A particle in a floor plan of 14 rectangles

· · · · A
· B C D E
F G H I ·
J K L M ·
N · · · ·

The columns are 3, 1, 3, 4 and 1 wide, and the rows, from the top, 3, 2, 3, 2 and 2 high. Bound the lowest eigenvalue λ of the continuum −∇² in the lettered region, with ψ = 0 on its walls. Which shared edges matter most to the lower bound?

Bounds are rounded outwards (lower ones down, upper ones up). Gaps and losses come from the printed bounds.

Enlarging the region lowers λ, so the enclosing 12×12 box gives λ ≥ π²(1/144 + 1/144) ≥ 0.1370. Rounding it into a disc of the same area 82 also lowers it (Faber–Krahn), so λ ≥ 2.4048²π/82 ≥ 0.2215. Along a wall-to-wall chord of length ℓ, the kinetic energy is at least π²/ℓ² per unit probability. Summed over the axis-parallel chords through a point, 1/ℓ² is 1/121 + 1/49 = 170/5929 in F, G, H, I, J, K, L and M; 1/81 + 1/49 = 130/3969 in B, C and D; 1/81 + 1/25 = 106/2025 in E; 1/49 + 1/9 = 58/441 in N; 1/25 + 1 = 26/25 in A. So λ ≥ 170π²/5929 ≥ 0.2829.

The inscribed 8×7 rectangle BCDGHIKLM gives λ ≤ 113π²/3136 ≤ 0.3557. A better trial state mixes the normalized ground states of two rectangles, each extended by zero: u₁ on BCDGHIKLM (8×7, level 0.3557) and u₂ on FGHIJKLM (11×5, level 0.4764). Where they overlap, (∫uᵢuⱼ, ∫∇uᵢ·∇uⱼ) is (0.748, 0.212) for u₁u₂. These are rounded to the safe side, and ψ = 10u₁ + 3u₂ has ∫ψ² ≥ 153.88 and ∫|∇ψ|² ≤ 52.5776, so λ ≤ 0.3417.

Hersch's method gives each shared edge its own number p, and adds p∫ψ² over that edge to the energy on one side and −p∫ψ² on the other, which changes nothing in total. Each rectangle then separates into intervals with these Robin coefficients at their ends (∞ at walls), and λ is at least the lowest rectangle's level. The table gives each interval's two coefficients and its ground state, with rounded constants and coordinates measured within the rectangle, and adds up the exact levels, each rounded down.

rectangle | x ends: ground state | y ends: ground state | level ≥
A | (∞, ∞): sin(πx) | (−3.09, ∞): sinh(3.09(3−y)) | 9.8696 − 9.5481 = 0.3215
B | (∞, −0.61): sin(1.04x) | (−0.93, ∞): sinh(0.876(2−y)) | 1.0827 − 0.7667 = 0.3160
C | (0.61, 0.1): cos(0.407x − 0.98) | (−0.4, ∞): sin(0.380(2−y)) | 0.1660 + 0.1441 = 0.3101
D | (−0.1, 1.47): sin(0.257(4−x) + 0.17) | (−0.33, ∞): sin(0.488(2−y)) | 0.0658 + 0.2383 = 0.3041
E | (−1.47, ∞): sinh(1.24(1−x)) | (∞, 3.09): sin(1.36y) | −1.5497 + 1.8579 = 0.3082
F | (∞, −0.42): sinh(0.302x) | (0.22, ∞): sin(0.635(3−y)) | −0.0914 + 0.4029 = 0.3115
G | (0.42, −0.26): sin(0.220x + 0.48) | (0.24, 0.93): sin(0.505(3−y) + 0.50) | 0.0482 + 0.2554 = 0.3036
H | (0.26, 0.08): cos(0.314x − 0.69) | (0.33, 0.4): cos(0.452y − 0.63) | 0.0984 + 0.2041 = 0.3025
I | (−0.08, ∞): sin(0.334(4−x)) | (0.36, 0.33): cos(0.442y − 0.68) | 0.1114 + 0.1951 = 0.3065
J | (∞, −0.1): sin(0.451x) | (0.94, −0.22): sin(0.320y + 0.33) | 0.2032 + 0.1025 = 0.3057
K | (0.1, −0.13): cosh(0.208x + 0.52) | (∞, −0.24): sin(0.593y) | −0.0435 + 0.3518 = 0.3083
L | (0.13, 0.09): cos(0.263x − 0.46) | (∞, −0.33): sin(0.488y) | 0.0691 + 0.2383 = 0.3074
M | (−0.09, ∞): sin(0.325(4−x)) | (∞, −0.36): sin(0.446y) | 0.1057 + 0.1986 = 0.3043
N | (∞, ∞): sin(πx/3) | (∞, −0.94): sinh(0.888y) | 1.0966 − 0.7877 = 0.3089

Hence λ ≥ 0.3025, set by H. Subdividing tightens this. Each row below uses the optimal p on its grid for the lower bound, and Rayleigh–Ritz with piecewise biquadratic functions for the upper one. Graded parts grow as 1:3:5:… from both ends.

parts per side | numbers p | functions | lower | upper | gap/upper | time
1 | 18 | 37 | 0.3052 | 0.3155 | 3.3% | 8 ms
2 equal | 92 | 185 | 0.3089 | 0.3140 | 1.6% | 20 ms
4 equal | 408 | 817 | 0.3111 | 0.3135 | 0.77% | 40 ms
8 equal | 1712 | 3425 | 0.31228 | 0.31329 | 0.32% | 0.2 s
8 graded | 1712 | 3425 | 0.31267 | 0.31320 | 0.17% | 0.2 s
16 graded | 7008 | 14017 | 0.31302 | 0.31318 | 0.051% | 0.9 s

The certificate's 0.3025 closes 65% of the gap between the chords' 0.2829 and the upper bound 0.31318.

The undivided rectangles give 0.3052 with optimal p. Here one edge at a time is held at p = 0, a plain Neumann cut, and the others are re-optimized.

edge | size of its best p | λ ≥ | loss
C–H | 0.41 | 0.2584 | 0.0468
H–L | 0.33 | 0.2673 | 0.0379
I–M | 0.36 | 0.2768 | 0.0284
F–G | 0.43 | 0.2789 | 0.0263
D–I | 0.33 | 0.2789 | 0.0263
G–H | 0.26 | 0.2797 | 0.0255
B–G | 0.93 | 0.2937 | 0.0115
J–N | 0.94 | 0.2971 | 0.0081
B–C | 0.62 | 0.2984 | 0.0068
H–I | 0.08 | 0.2990 | 0.0062
D–E | 1.47 | 0.3005 | 0.0047
F–J | 0.22 | 0.3021 | 0.0031
G–K | 0.24 | 0.3023 | 0.0029
K–L | 0.13 | 0.3042 | 0.0010

No other edge costs more than the last row. The largest p, 3.09 at A–E, isn't the most needed: its two rectangles hold <0.1% of the best trial state, and those of C–H hold 45%.